What an optimal T2′ certificate looks like: the radical cation of N-methylmethanimine, in 6-31G

C₂H₅N⁺, the radical cation of N-methylmethanimine (SMILES CN=C, with its heavy atoms numbered from the left). Its nuclei are fixed at these points, in Å:
C1 −0.051 −1.228 0
N 0.199 0.101 0
C3 −0.064 1.291 0
H4 −1.132 −1.464 0
H5 0.39 −1.686 −0.895
H6 0.39 −1.686 0.895
H7 −1.08 1.711 0
H8 0.729 2.043 0
We keep 17 electrons in 34 localized ROHF/6-31G orbitals of the doublet, and freeze 6 core electrons. Filled in Hartree–Fock: 1 = σ(C1–N), 2 = σ(C1–H4), 3 = σ(C1–H5), 4 = σ(C1–H6), 5 = σ(N–C3), 6 = πz(N–C3), 7 = σ(C3–H7), 8 = σ(C3–H8). Half filled: 9 = p(N). Empty: 10 = σ*(C1–N), 11 = σ*(C1–H4), 12 = σ*(C1–H5), 13 = σ*(C1–H6), 14 = σ*(N–C3), 15 = πz*(N–C3), 16 = σ*(C3–H7), 17 = σ*(C3–H8). Outer (empty, and beyond the valence shells): 18–21 = s, px, py, pz on C1; 22–25 = s, px, py, pz on N; 26–29 = s, px, py, pz on C3; 30 = s on H4; 31 = s on H5; 32 = s on H6; 33 = s on H7; 34 = s on H8.

H is the Hamiltonian in these orbitals, defined by its integrals rounded to doubles, and E₀ is its lowest doublet energy, in this finite basis and not the continuum. Energies are in millihartree, measured from the Hartree–Fock energy, rounded to −132.70550 hartree. Hartree–Fock means the solution that our iterations reach, which need not be the lowest. Bounds are proved, rounding errors included, and other numbers are only computed. The bounds are rounded outwards, and the windows between them come from the printed numbers. A solve can stop short of its optimum, usually by under 0.1 millihartree, so two solves of the same program can differ slightly.

A lower bound L comes from a semidefinite program that writes H − L as a sum of squares, plus terms that vanish at this electron number and spin. The P, Q and G conditions supply the squares O†O in which O is a sum of terms a_p a_q (P), of terms a†_p a†_q (Q), or of terms a†_p a_q and a constant (G). The T2′ condition supplies (C + u)†(C + u) + (C + v)(C + v)†, whose three-body parts cancel. Here C is a sum of cubic terms a†_p a_q a_r, and u and v are sums of single annihilators. We take the state with S_z = S, and use the terms of T2′ that change S_z by ½. The dual program minimizes the energy over one- and two-electron density matrices that give the vanishing terms a zero mean and no allowed square a negative one. No real state need have these relaxed density matrices. A square's mean is a quadratic form in its coefficients, so each condition says that this form's matrix has no negative eigenvalue. To write it, we normal-order the terms with respect to Hartree–Fock, and count distinct products of spin-orbital operators as orthonormal.

An upper bound comes from a trial state, for which we try two or more choices of orbitals and starting point, suggested by a rough solve with T2′, and keep the most promising. Apart from the bound, we compute the state's second-order perturbation correction, from a random sample of its terms if there are too many to sum. After the rough solve, each solve starts near the trial state's density matrices or from an earlier solution, so a relaxed value that hardly affects the lower bound can stay too close to the trial state's.

A selected-CI trial state of about 500,000 determinants in localized orbitals gives E₀ ≤ −303.0, and second-order perturbation theory would lower its energy by 7.3. P, Q and G give E₀ ≥ −410.8, so the window between the bounds is 107.8 wide. Adding T2′ gives E₀ ≥ −314.2, a window of 11.2.

Where the energy is. The pair energy of two occupied orbitals is the mean of the terms of H that move an electron from each into the empty orbitals.
pair (a selection) | in the trial state | relaxed, with P, Q and G | relaxed, with T2′ too
1,1: σ(C1–N), σ(C1–N) | −12.1 | −18.0 | −12.5
1,6: σ(C1–N), πz(N–C3) | −10.7 | −15.4 | −11.3
2,2: σ(C1–H4), σ(C1–H4) | −15.8 | −20.6 | −16.2
2,4: σ(C1–H4), σ(C1–H6) | −6.9 | −9.6 | −7.6
3,3: σ(C1–H5), σ(C1–H5) | −17.8 | −23.1 | −18.3
3,4: σ(C1–H5), σ(C1–H6) | −7.3 | −10.2 | −8.1
5,5: σ(N–C3), σ(N–C3) | −9.6 | −15.0 | −10.0
5,6: σ(N–C3), πz(N–C3) | −20.1 | −25.3 | −20.8
6,6: πz(N–C3), πz(N–C3) | −25.1 | −28.0 | −25.5
7,7: σ(C3–H7), σ(C3–H7) | −16.0 | −21.5 | −16.4
8,8: σ(C3–H8), σ(C3–H8) | −16.2 | −21.6 | −16.7

Where the slack is. The certificate isn't unique, since a conserved quantity such as N̂ times an annihilator can be moved between C and u and v. We move all of those out of C, which makes its coefficients traceless. A block's weight is the sum of its squared coefficients, its rank counts its orthogonal squares that weigh over 1 millihartree, and its slack is the mean of its squares in the trial state. The slacks add up to the window, apart from rounding. With T2′, the ranks can depend on how many squares our solver starts with, and need not be what the optimum requires. With P, Q and G alone:
block | rank | weight | slack
same-spin P | 507 | 29000 | 7.18
opposite-spin P | 589 | 38000 | 13.61
same-spin Q | 6 | 190 | 0.89
opposite-spin Q | 28 | 2100 | 7.32
spin-conserving G | 366 | 46000 | 65.81
spin-flip G | 257 | 13000 | 12.82
With T2′:
block | rank | weight | slack
same-spin P | 211 | 5700 | 0.01
opposite-spin P | 218 | 13000 | 0.19
same-spin Q | 0 | under 1 | 0.00
opposite-spin Q | 3 | 190 | 0.05
spin-conserving G | 35 | 2800 | 1.21
spin-flip G | 26 | 220 | 0.00
T2′ | 76 | 53000 | 9.59

Dressed annihilators. The Hartree–Fock state is annihilated by a_s if s is empty and by a†_s if s is filled. So call a_s the leading term of s, in u if s is empty and in v if it is filled. Let Z be the Gram matrix of the T2′ squares' coefficients, and let W be its block on the leading terms. Column s of Z W⁻¹ defines a square τ_s with the coefficient 1 on the leading term of s and 0 on the other leading terms. With no repulsion, W could be f − μ on the empty orbitals and μ − f on the filled ones, for the Fock matrix f and a Fermi level μ. The table compares them, for the valence orbitals and one outer orbital of each type. It then gives, in thousandths, the trial state's mean of the leading term's square alone (n_s or 1 − n_s, for one spin), its mean of τ_s, and the mean of τ_s at the relaxed density matrices of P, Q and G, where a negative value is a violation. We start the solver with each W_ss near |f_ss − μ|. We stop it once the bound has settled, so a W_ss that hardly affects the bound can still be well off its optimal value.
orbital (a selection) | f_ss | W_ss | leading term alone | τ_s | τ_s, relaxed
1↑ σ(C1–N) | −1288 | 664 | 11.6 | 0.56 | −9.9
1↓ σ(C1–N) | −1231 | 518 | 14.3 | 0.69 | −12.4
2↑ σ(C1–H4) | −941 | 359 | 12.7 | 0.58 | −6.6
2↓ σ(C1–H4) | −904 | 272 | 18.6 | 1.18 | −13.4
3↑ σ(C1–H5) | −900 | 341 | 14.1 | 0.76 | −8.5
3↓ σ(C1–H5) | −893 | 254 | 15.3 | 1.07 | −4.1
4↑ σ(C1–H6) | −900 | 341 | 14.1 | 0.76 | −8.6
4↓ σ(C1–H6) | −893 | 254 | 15.3 | 1.08 | −4.1
5↑ σ(N–C3) | −1456 | 804 | 10.0 | 0.42 | −6.9
5↓ σ(N–C3) | −1401 | 661 | 11.2 | 0.50 | −8.9
6↑ πz(N–C3) | −809 | 264 | 38.1 | 0.90 | −11.3
6↓ πz(N–C3) | −786 | 141 | 49.3 | 1.50 | 2.8
7↑ σ(C3–H7) | −1012 | 412 | 13.0 | 0.52 | −7.0
7↓ σ(C3–H7) | −978 | 321 | 21.3 | 0.94 | −13.0
8↑ σ(C3–H8) | −999 | 403 | 13.0 | 0.54 | −7.2
8↓ σ(C3–H8) | −971 | 313 | 19.6 | 0.90 | −11.5
9↑ p(N) | −762 | 164 | 20.0 | 1.21 | 3.4
9↓ p(N) | −148 | 32 | 31.1 | 2.53 | −9.0
10↑ σ*(C1–N) | 424 | 479 | 12.0 | 0.56 | −9.5
10↓ σ*(C1–N) | 453 | 602 | 11.5 | 0.46 | −7.3
11↑ σ*(C1–H4) | 381 | 469 | 11.7 | 0.39 | −4.6
11↓ σ*(C1–H4) | 402 | 581 | 9.8 | 0.28 | −2.5
12↑ σ*(C1–H5) | 393 | 482 | 10.3 | 0.34 | −3.4
12↓ σ*(C1–H5) | 398 | 582 | 10.1 | 0.30 | −3.1
13↑ σ*(C1–H6) | 393 | 482 | 10.3 | 0.34 | −3.4
13↓ σ*(C1–H6) | 398 | 582 | 10.1 | 0.30 | −3.1
14↑ σ*(N–C3) | 637 | 692 | 10.5 | 0.38 | −6.9
14↓ σ*(N–C3) | 668 | 819 | 9.7 | 0.32 | −5.4
15↑ πz*(N–C3) | −60 | 69 | 41.5 | 1.64 | −14.3
15↓ πz*(N–C3) | −44 | 181 | 43.1 | 1.11 | −14.7
16↑ σ*(C3–H7) | 354 | 461 | 12.6 | 0.38 | −5.2
16↓ σ*(C3–H7) | 380 | 570 | 9.2 | 0.24 | −2.4
17↑ σ*(C3–H8) | 358 | 464 | 11.3 | 0.35 | −4.5
17↓ σ*(C3–H8) | 377 | 572 | 9.2 | 0.25 | −2.5
18↑ outer s(C1) | 1116 | 1215 | 0.6 | 0.08 | −0.1
19↑ outer px(C1) | 590 | 726 | 2.0 | 0.16 | −0.5
22↑ outer s(N) | 1224 | 1297 | 1.4 | 0.14 | −0.8
23↑ outer px(N) | 832 | 917 | 4.4 | 0.19 | −0.8
30↑ outer s(H4) | 679 | 793 | 1.1 | 0.10 | 0.0

Off the diagonal, for spin up:
orbitals (a selection) | f_st | W_st
1,5 (occupied) | −181 | 157
1,3 (occupied) | −105 | 87
3,4 (occupied) | −103 | 87
5,8 (occupied) | −100 | 85
12,31 (empty) | 384 | 312
11,30 (empty) | 375 | 303
17,34 (empty) | 371 | 298
16,33 (empty) | 365 | 292

Double excitations. If the state has the amplitude t on the excitation i↑ j↓ → a↑ b↓, then to first order τ_a needs the term −t a†_b↓ a_j↓ a_i↑ and τ_i the term t a†_j↓ a_b↓ a_a↑, in order to vanish on it. First-order perturbation theory with the diagonal of f gives t = −(ai|bj)/Δ, where Δ = f_aa + f_bb − f_ii − f_jj. The trial state's counterpart is ⟨a†_a↑ a†_b↓ a_j↓ a_i↑⟩.
i,j → a,b (a selection) | (ai|bj) | Δ | first-order t | trial state | coefficient in τ_a | in τ_i
1,1 → 10,10: σ(C1–N), σ(C1–N) → σ*(C1–N), σ*(C1–N) | 156 | 3396 | −0.046 | −0.057 | 0.056 | −0.053
1,2 → 10,9: σ(C1–N), σ(C1–H4) → σ*(C1–N), p(N) | 41 | 2468 | −0.017 | −0.023 | 0.020 | −0.020
1,6 → 10,15: σ(C1–N), πz(N–C3) → σ*(C1–N), πz*(N–C3) | −57 | 2454 | 0.023 | 0.022 | −0.020 | 0.021
2,2 → 11,11: σ(C1–H4), σ(C1–H4) → σ*(C1–H4), σ*(C1–H4) | 148 | 2628 | −0.056 | −0.075 | 0.074 | −0.060
4,4 → 13,13: σ(C1–H6), σ(C1–H6) → σ*(C1–H6), σ*(C1–H6) | 156 | 2584 | −0.060 | −0.081 | 0.079 | −0.061
5,5 → 14,14: σ(N–C3), σ(N–C3) → σ*(N–C3), σ*(N–C3) | 158 | 4162 | −0.038 | −0.044 | 0.043 | −0.042
5,6 → 14,15: σ(N–C3), πz(N–C3) → σ*(N–C3), πz*(N–C3) | 117 | 2835 | −0.041 | −0.044 | 0.043 | −0.042
6,1 → 15,10: πz(N–C3), σ(C1–N) → πz*(N–C3), σ*(C1–N) | −57 | 2433 | 0.023 | 0.022 | −0.025 | 0.024
6,5 → 15,14: πz(N–C3), σ(N–C3) → πz*(N–C3), σ*(N–C3) | 117 | 2818 | −0.042 | −0.042 | 0.051 | −0.045
6,6 → 15,15: πz(N–C3), πz(N–C3) → πz*(N–C3), πz*(N–C3) | 149 | 1491 | −0.100 | −0.141 | 0.149 | −0.133
6,7 → 15,9: πz(N–C3), σ(C3–H7) → πz*(N–C3), p(N) | −40 | 1579 | 0.025 | 0.035 | −0.028 | 0.028
6,8 → 15,9: πz(N–C3), σ(C3–H8) → πz*(N–C3), p(N) | 37 | 1572 | −0.024 | −0.033 | 0.026 | −0.027
7,6 → 16,15: σ(C3–H7), πz(N–C3) → σ*(C3–H7), πz*(N–C3) | −38 | 2108 | 0.018 | 0.023 | −0.024 | 0.012
7,7 → 16,16: σ(C3–H7), σ(C3–H7) → σ*(C3–H7), σ*(C3–H7) | 149 | 2724 | −0.055 | −0.072 | 0.069 | −0.059
8,8 → 17,17: σ(C3–H8), σ(C3–H8) → σ*(C3–H8), σ*(C3–H8) | 151 | 2705 | −0.056 | −0.074 | 0.071 | −0.059
9,1 → 10,9: p(N), σ(C1–N) → σ*(C1–N), p(N) | −29 | 2269 | 0.013 | 0.028 | −0.028 | 0.030
9,2 → 11,9: p(N), σ(C1–H4) → σ*(C1–H4), p(N) | −21 | 1899 | 0.011 | 0.027 | −0.023 | 0.024
9,2 → 11,11: p(N), σ(C1–H4) → σ*(C1–H4), σ*(C1–H4) | 38 | 2449 | −0.016 | −0.023 | 0.025 | −0.013
9,5 → 14,9: p(N), σ(N–C3) → σ*(N–C3), p(N) | 32 | 2652 | −0.012 | −0.024 | 0.021 | −0.025
9,6 → 15,9: p(N), πz(N–C3) → πz*(N–C3), p(N) | 17 | 1340 | −0.013 | −0.065 | 0.070 | −0.070
9,7 → 16,9: p(N), σ(C3–H7) → σ*(C3–H7), p(N) | −25 | 1946 | 0.013 | 0.032 | −0.023 | 0.025
9,8 → 17,9: p(N), σ(C3–H8) → σ*(C3–H8), p(N) | −18 | 1943 | 0.009 | 0.024 | −0.016 | 0.019

Other terms. These are the largest coefficients of a†_p↓ a_q↓ a_r↑ in some of the τ_s for spin up. Before each we give the integral (sr|pq), to which its product with a†_s contributes.

τ_1, led by σ(C1–N):
p,q,r | (sr|pq) | coefficient
10,10,1: σ*(C1–N), σ*(C1–N), σ(C1–N) | 688 | −0.07
20,10,20: outer py(C1), σ*(C1–N), outer py(C1) | 30 | −0.07
22,10,10: outer s(N), σ*(C1–N), σ*(C1–N) | −51 | 0.07
1,1,1: σ(C1–N), σ(C1–N), σ(C1–N) | 796 | −0.07
14,14,10: σ*(N–C3), σ*(N–C3), σ*(C1–N) | −122 | 0.07
13,13,10: σ*(C1–H6), σ*(C1–H6), σ*(C1–N) | 77 | −0.07
12,12,10: σ*(C1–H5), σ*(C1–H5), σ*(C1–N) | 77 | −0.07
24,10,10: outer py(N), σ*(C1–N), σ*(C1–N) | 62 | −0.07

τ_8, led by σ(C3–H8):
p,q,r | (sr|pq) | coefficient
34,17,34: outer s(H8), σ*(C3–H8), outer s(H8) | −67 | 0.22
34,34,8: outer s(H8), outer s(H8), σ(C3–H8) | 468 | −0.18
34,17,17: outer s(H8), σ*(C3–H8), σ*(C3–H8) | −28 | 0.17
34,34,17: outer s(H8), outer s(H8), σ*(C3–H8) | −102 | 0.17
17,17,8: σ*(C3–H8), σ*(C3–H8), σ(C3–H8) | 632 | −0.17
8,9,8: σ(C3–H8), p(N), σ(C3–H8) | −66 | 0.09
8,8,8: σ(C3–H8), σ(C3–H8), σ(C3–H8) | 680 | −0.09
17,8,17: σ*(C3–H8), σ(C3–H8), σ*(C3–H8) | 151 | −0.08

τ_15, led by πz*(N–C3):
p,q,r | (sr|pq) | coefficient
15,15,15: πz*(N–C3), πz*(N–C3), πz*(N–C3) | 537 | 0.24
29,29,15: outer pz(C3), outer pz(C3), πz*(N–C3) | 420 | 0.18
6,6,15: πz(N–C3), πz(N–C3), πz*(N–C3) | 504 | 0.18
8,8,6: σ(C3–H8), σ(C3–H8), πz(N–C3) | −91 | −0.16
7,7,6: σ(C3–H7), σ(C3–H7), πz(N–C3) | −92 | −0.16
6,15,6: πz(N–C3), πz*(N–C3), πz(N–C3) | 149 | 0.16
15,6,6: πz*(N–C3), πz(N–C3), πz(N–C3) | 149 | 0.15
14,15,14: σ*(N–C3), πz*(N–C3), σ*(N–C3) | 45 | 0.15

How the squares rebuild H. The term a†_s↑ a†_p↓ a_q↓ a_r↑ has the coefficient (sr|pq) in H. The T2′ squares supply it through products of a cubic term with a single operator from u or v, which can carry any of the four indices, and through products of two cubic terms. Up to rounding, the parts in each row add up to the integral.
integral (a selection) | value | single s | single r | single p | single q | two cubic terms | P | Q and G
(1,9|1,9) | 57 | 23 | 2 | 24 | 2 | 3 | 0 | 2
(1,10|1,10) | 156 | 33 | 29 | 27 | 36 | 5 | 2 | 24
(1,10|9,23) | 69 | 14 | 14 | 0 | 24 | 4 | 0 | 13
(5,6|5,6) | 77 | 24 | 6 | 28 | 5 | 7 | 0 | 6
(5,14|5,14) | 158 | 32 | 32 | 27 | 38 | 1 | 1 | 25
(6,15|25,15) | −75 | −24 | −1 | −20 | 5 | −17 | 0 | −19
(6,25|9,23) | 59 | 4 | 21 | 0 | 20 | 3 | 1 | 10
(9,23|9,23) | 95 | 5 | 33 | 1 | 37 | 2 | 5 | 13
(9,23|15,25) | 56 | 4 | 21 | −1 | 18 | 4 | 0 | 10
(13,32|13,32) | 87 | −2 | −12 | −2 | −8 | −2 | 112 | 0
(17,34|17,34) | 86 | −3 | −16 | −2 | −9 | 0 | 116 | 1